25 free fermions in a floor plan of eleven rectangles

A · · B
C D E F
G H I ·
J K · ·

The lettered columns are 2, 1, 2 and 2 wide, and the rows, from the top, 2, 2, 2 and 2 high. Spinless fermions fill the lowest 25 levels λₙ of the continuum −∇² in their union, which has hard walls. Bound each level and the total energy. Is Weyl's two-term formula a bound?

Bounds are rounded outwards (lower ones down, upper ones up). Gaps and percentages come from the printed numbers.

With area 38, the Li–Yau bound on the sum is 2π×25²/38 ≥ 103.3. Cutting the region into rectangles, and freeing each side that isn't entirely wall, lowers every level. A rectangle's levels are π² times the sum of (half-waves/length)² along x and y:

piece | size | hard on | levels/π²
A | 2×2 | left, right, top | (1/2)² + (1/4)² = 5/16; (1/2)² + (3/4)² = 13/16; too high: 1 + (1/4)² = 17/16
BF | 2×4 | right, bottom, top | (1/4)² + (1/4)² = 1/8; (1/4)² + (1/2)² = 5/16; (1/4)² + (3/4)² = 5/8; (3/4)² + (1/4)² = 5/8; (3/4)² + (1/2)² = 13/16; too high: (1/4)² + 1 = 17/16
CDGHJK | 3×6 | left, bottom | (1/6)² + (1/12)² = 5/144; (1/6)² + (1/4)² = 13/144; (1/6)² + (5/12)² = 29/144; (1/2)² + (1/12)² = 37/144; (1/2)² + (1/4)² = 5/16; (1/6)² + (7/12)² = 53/144; (1/2)² + (5/12)² = 61/144; (1/6)² + (3/4)² = 85/144; (1/2)² + (7/12)² = 85/144; (5/6)² + (1/12)² = 101/144; (5/6)² + (1/4)² = 109/144; (1/2)² + (3/4)² = 13/16; too high: (1/6)² + (11/12)² = 125/144
EI | 2×4 | bottom, top | 0 + (1/4)² = 1/16; 0 + (1/2)² = 1/4; (1/2)² + (1/4)² = 5/16; (1/2)² + (1/2)² = 1/2; 0 + (3/4)² = 9/16; (1/2)² + (3/4)² = 13/16; too high: 0 + 1 = 1

Hard partitions raise every level:

piece | size | levels/π²
A | 2×2 | (1/2)² + (1/2)² = 1/2; (1/2)² + 1 = 5/4; 1 + (1/2)² = 5/4; too high: 1 + 1 = 2
BF | 2×4 | (1/2)² + (1/4)² = 5/16; (1/2)² + (1/2)² = 1/2; (1/2)² + (3/4)² = 13/16; 1 + (1/4)² = 17/16; (1/2)² + 1 = 5/4; 1 + (1/2)² = 5/4; too high: 1 + (3/4)² = 25/16
CDEGHI | 5×4 | (1/5)² + (1/4)² = 41/400; (2/5)² + (1/4)² = 89/400; (1/5)² + (1/2)² = 29/100; (2/5)² + (1/2)² = 41/100; (3/5)² + (1/4)² = 169/400; (1/5)² + (3/4)² = 241/400; (3/5)² + (1/2)² = 61/100; (4/5)² + (1/4)² = 281/400; (2/5)² + (3/4)² = 289/400; (4/5)² + (1/2)² = 89/100; (3/5)² + (3/4)² = 369/400; (1/5)² + 1 = 26/25; 1 + (1/4)² = 17/16; (2/5)² + 1 = 29/25; (4/5)² + (3/4)² = 481/400; 1 + (1/2)² = 5/4; too high: (3/5)² + 1 = 34/25
JK | 3×2 | (1/3)² + (1/2)² = 13/36; (2/3)² + (1/2)² = 25/36; (1/3)² + 1 = 10/9; 1 + (1/2)² = 5/4; too high: (2/3)² + 1 = 13/9

Crouzeix–Raviart levels μₙ on triangles of diameter at most h give 1/λₙ ≤ 1/μₙ + (0.1893h)² (Liu). This proves λ₃₁ ≥ 12.8, which lets the Lehmann–Goerisch method turn 30 piecewise polynomial Ritz functions into lower bounds. Level by level, there are four lower bounds and two upper ones:

n | ≥ cut | ≥ enclosing 7×8 box | ≥ Liu | ≥ Lehmann | ≤ Ritz | ≤ partitioned
1 | 0.34 | 0.35 | 0.83 | 0.83467 | 0.83468 | 1.02
2 | 0.61 | 0.81 | 1.66 | 1.67275 | 1.67276 | 2.20
3 | 0.89 | 0.95 | 1.98 | 1.99798 | 1.99799 | 2.87
4 | 1.23 | 1.42 | 2.43 | 2.45738 | 2.45739 | 3.09
5 | 1.98 | 1.58 | 2.89 | 2.90939 | 2.90941 | 3.57
6 | 2.46 | 1.96 | 3.29 | 3.31469 | 3.31470 | 4.05
7 | 2.53 | 2.19 | 3.65 | 3.67744 | 3.67746 | 4.17
8 | 3.08 | 2.42 | 4.17 | 4.20464 | 4.20465 | 4.94
9 | 3.08 | 2.66 | 4.37 | 4.40415 | 4.40416 | 4.94
10 | 3.08 | 3.20 | 4.94 | 4.98902 | 4.98904 | 5.95
11 | 3.08 | 3.27 | 5.15 | 5.20146 | 5.20148 | 6.03
12 | 3.63 | 3.37 | 5.91 | 5.96808 | 5.96811 | 6.86
13 | 4.18 | 3.83 | 6.26 | 6.33488 | 6.33490 | 6.94
14 | 4.93 | 4.05 | 6.43 | 6.51675 | 6.51678 | 7.14
15 | 5.55 | 4.28 | 7.04 | 7.13442 | 7.13449 | 8.02
16 | 5.82 | 4.61 | 7.38 | 7.47272 | 7.47278 | 8.79
17 | 5.82 | 4.66 | 7.63 | 7.74661 | 7.74672 | 9.11
18 | 6.16 | 5.18 | 8.10 | 8.21713 | 8.21729 | 10.27
19 | 6.16 | 5.65 | 8.67 | 8.80743 | 8.80764 | 10.49
20 | 6.92 | 5.66 | 9.03 | 9.17586 | 9.17620 | 10.49
21 | 7.47 | 5.69 | 9.45 | 9.65191 | 9.65228 | 10.97
22 | 8.01 | 5.75 | 9.91 | 10.09061 | 10.09134 | 11.45
23 | 8.01 | 6.35 | 10.31 | 10.51246 | 10.51334 | 11.87
24 | 8.01 | 6.42 | 10.55 | 10.75110 | 10.75211 | 12.34
25 | 8.01 | 7.07 | 10.74 | 10.95347 | 10.95475 | 12.34

Below, bracketing sums the cut and partitioned columns, and the finer Liu row and the last row sum theirs. The other rows are separate runs. Rows with a polynomial degree use Lehmann–Goerisch and Ritz, on meshes that are plain or graded towards the re-entrant corners. Liu's totals are compared with the last upper bound.

method | size | total ≥ | total ≤ | gap/upper | time
bracketing | 4 and 4 pieces | 111 | 180 | 38% | –
Liu, h = 0.71 | 458 edges | 128.2 | – | 17% | 90 ms
Liu, h = 0.18 | 7736 edges | 152.7 | – | 1.5% | 1.5 s
degree 2 | 131 functions | no bound, as Ritz value 30 is 14.26 | 165.2 | – | 10 ms
degree 3 | 319 functions | 147.4 | 156.1 | 5.6% | 50 ms
degree 3, graded | 727 functions | 150.5 | 155.7 | 3.3% | 0.1 s
degree 5, graded | 3261 functions | 154.9970 | 155.0025 | 0.0035% | 0.4 s

With perimeter 34, Weyl's (38λ − 34√λ)/(4π) = n − 1/2 gives 1.11, 1.64, 2.13, 2.60, 3.05, 3.49, 3.92, 4.35, 4.76, 5.18, 5.59, 5.99, 6.40, 6.80, 7.20, 7.59, 7.98, 8.38, 8.77, 9.16, 9.54, 9.93, 10.3, 10.7, 11.1. It is over 0.6% too high for n = 1, 3, 4, 5, 6, 7, 8, 9, 10, 11, 13, 14, 15, 16, 17, 18 and 25 and over 0.6% too low for n = 2, 21, 22 and 23, so it bounds the levels from neither side. Its total is 158.